Envelope bounds from Coulomb and oscillator tangents

A particle in four dimensions has H = −∇² + V with V = −8/√r (ħ²/2m = 1). E(n, ℓ) is the level with n radial nodes and angular momentum ℓ. Enclose E(0, 2), E(1, 2) and E(1, 5).

Bounds are rounded outwards (lower ones down, upper ones up). Percentage gaps come from the rounded numbers as printed.

Here V′ = 4/r^(3/2), and
  (r²V′)′ = 2/√r ≥ 0
  (V′/r)′ = −10/r^(7/2) ≤ 0
So V is convex in −1/r and concave in r². It lies above each tangent A − Z/r, with levels A − Z²/(2n + 2ℓ + 3)², and below each tangent B + ω²r², with levels B + ω(4n + 2ℓ + 4).

E(0, 2). The best Coulomb contact solves r³V′ = 49/2, near r = 3.35. At r = 81/25, Z = r²V′ = 36/5 and A = V + rV′ = −20/9, so E ≥ −20/9 − (36/35)² > −3.29. For the oscillator r³V′ = 32 near 4.00. At r = 4, ω² = V′/(2r) = 1/16 and B = V − rV′/2 = −5, so E ≤ −5 + 8√(1/16) = −3.

E(1, 2). The best Coulomb contact solves r³V′ = 81/2, near r = 4.68. At r = 81/16, Z = r²V′ = 9 and A = V + rV′ = −16/9, so E ≥ −16/9 − 1² = −25/9 > −2.78. For the oscillator r³V′ = 72 near 6.87. At r = 25/4, ω² = V′/(2r) = 64/3125 and B = V − rV′/2 = −4, so E ≤ −4 + 12√(64/3125) = 96√5/125 − 4 < −2.28.

E(1, 5). The best Coulomb contact solves r³V′ = 225/2, near r = 9.25. At r = 9, Z = r²V′ = 12 and A = V + rV′ = −4/3, so E ≥ −4/3 − (4/5)² = −148/75 > −1.98. For the oscillator r³V′ = 162 near 11.8. At r = 49/4, ω² = V′/(2r) = 64/16807 and B = V − rV′/2 = −20/7, so E ≤ −20/7 + 18√(64/16807) = 144√7/343 − 20/7 < −1.74.

The bounds, and their gap as a share of the state's kinetic energy, are
level | lower | upper | numerical (uncertified) | kinetic energy (uncertified) | gap
E(0, 2) | −3.29 | −3.00 | −3.210 | 1.07 | 27%
E(1, 2) | −2.78 | −2.28 | −2.633 | 0.878 | 57%
E(1, 5) | −1.98 | −1.74 | −1.913 | 0.638 | 38%